Young-diagram inequalities for an SU(3) strip with four sites, one square and one pendant site per cell

For each n ∈ ℤ, the sites aₙ, bₙ, cₙ and dₙ have three states (colours), P swaps two sites, and

H = Σₙ [P(aₙ, bₙ) + P(aₙ, cₙ) + P(cₙ, dₙ) + P(cₙ, cₙ₊₁) + P(dₙ, aₙ₊₁)].

Bound the ground-state energy per cell, e, in exact rationals.

Bounds and percentage ranges are rounded outwards (lower ends down, upper ends up), but values after ≈ are rounded to the nearest. The gap and percentages come from the printed bounds.

Averaged over n, let x = ⟨P(aₙ, bₙ)⟩, y = ⟨P(aₙ, cₙ)⟩, z = ⟨P(cₙ, dₙ)⟩, u = ⟨P(cₙ, cₙ₊₁)⟩ and v = ⟨P(dₙ, aₙ₊₁)⟩, so that e = x + y + z + u + v. A block here is two groups of sites, with one coupling inside each and one between them. The sum P(A) of all swaps in a group equals Σ(column − row) over the boxes of its Young diagram, which has at most three rows and is written by row lengths. The swaps across are P(A; B) = P(A ∪ B) − P(A) − P(B), and α⊗β → γ gives the diagrams of A, B and A ∪ B. A block's lowest level is a linear inequality on the means, and a linear program combines these.

Single bonds give x ≥ −1, y ≥ −1, z ≥ −1, u ≥ −1 and v ≥ −1, so e ≥ −1 − 1 − 1 − 1 − 1 = −5. Such blocks of three gain nothing in x, y, z, u and v alone.

Blocks of four sites:
- P(c₁, a₂; d₁, c₂) is least for [11]⊗[2] → [211], at −2 + 1 − 1 = −2, tied with [2]⊗[11] → [211] and [2]⊗[2] → [22], so y + z + u + v ≥ −2 (the last optimum had −4).
Then e = x + (y + z + u + v) ≥ −1 − 2 = −3. An optimal point is x = −1, y = −2/3, z = −2/3, u = −2/3, v = 0. Such blocks of five or six gain nothing in x, y, z, u and v alone.

All two-group blocks of up to six among nine consecutive sites (ordered a₁, b₁, c₁, d₁, a₂, …), with 32 unknowns, stay at −3.

From above, take products of antisymmetrized blocks. A swap is −1 inside one, and between blocks its mean is the chance of equal colours. Periods of 1, 2 and 3 cells were searched.
- Single sites, repeated every two cells: give colour 1 to a₁, d₁, b₂, c₂ and colour 2 to b₁, c₁, a₂, d₂. Then x = 0, y = 0, z = 0, u = 0 and v = 0, so e ≤ 0.
- Pairs, repeated every two cells: antisymmetrize a₁b₁ in colours {1, 2}, c₁d₁ in colours {1, 3}, a₂b₂ in colours {1, 2} and c₂d₂ in colours {2, 3}. Then x = −1, y = 1/4, z = −1, u = 1/4 and v = 1/4, so e ≤ −5/4 = −1.25.
- Up to three sites, repeated every three cells: antisymmetrize a₁b₁c₁ in a singlet, d₁a₂b₂ in a singlet, c₂c₃d₃ in a singlet and d₂a₃b₃ in a singlet. Then x = −1, y = (−1 + 2×1/3)/3 = −1/9, z = (2×1/3 − 1)/3 = −1/9, u = (2×1/3 − 1)/3 = −1/9 and v = (−2×1 + 1/3)/3 = −5/9, so e ≤ −17/9 ≈ −1.8889.

Numerically, weighted clusters of 9 sites certify e ≥ −2.888 (0.4 s for the best cluster tried), and a matrix-product state of bond dimension 32 certifies e ≤ −2.614 (3 s). The gap between the rational bounds −3 and −17/9 is 1.11, about 26% of the best upper bound's depth below the infinite-temperature energy of 5/3. By the numerical bounds, the rational lower bound's own error is 10 to 35% of that gap.

The matrix-product state has x = −0.967, y = −0.192, z = −0.395, u = −0.385 and v = −0.675 (uncertified).

With coupling J on the v bonds, e = x + y + z + u + Jv. Other blocks then matter too:
- P(c₁, a₂, d₂; c₂) is least for [21]⊗[1] → [211], at −2 − 0 = −2, so y + z + u ≥ −2.

J | optimal x, y, z, u, v | e ≥
0 to 1 | −1, −1, −1, 0, 0 | −3
1 to 4 | −1, 0, 0, −1, −1 | −2 − J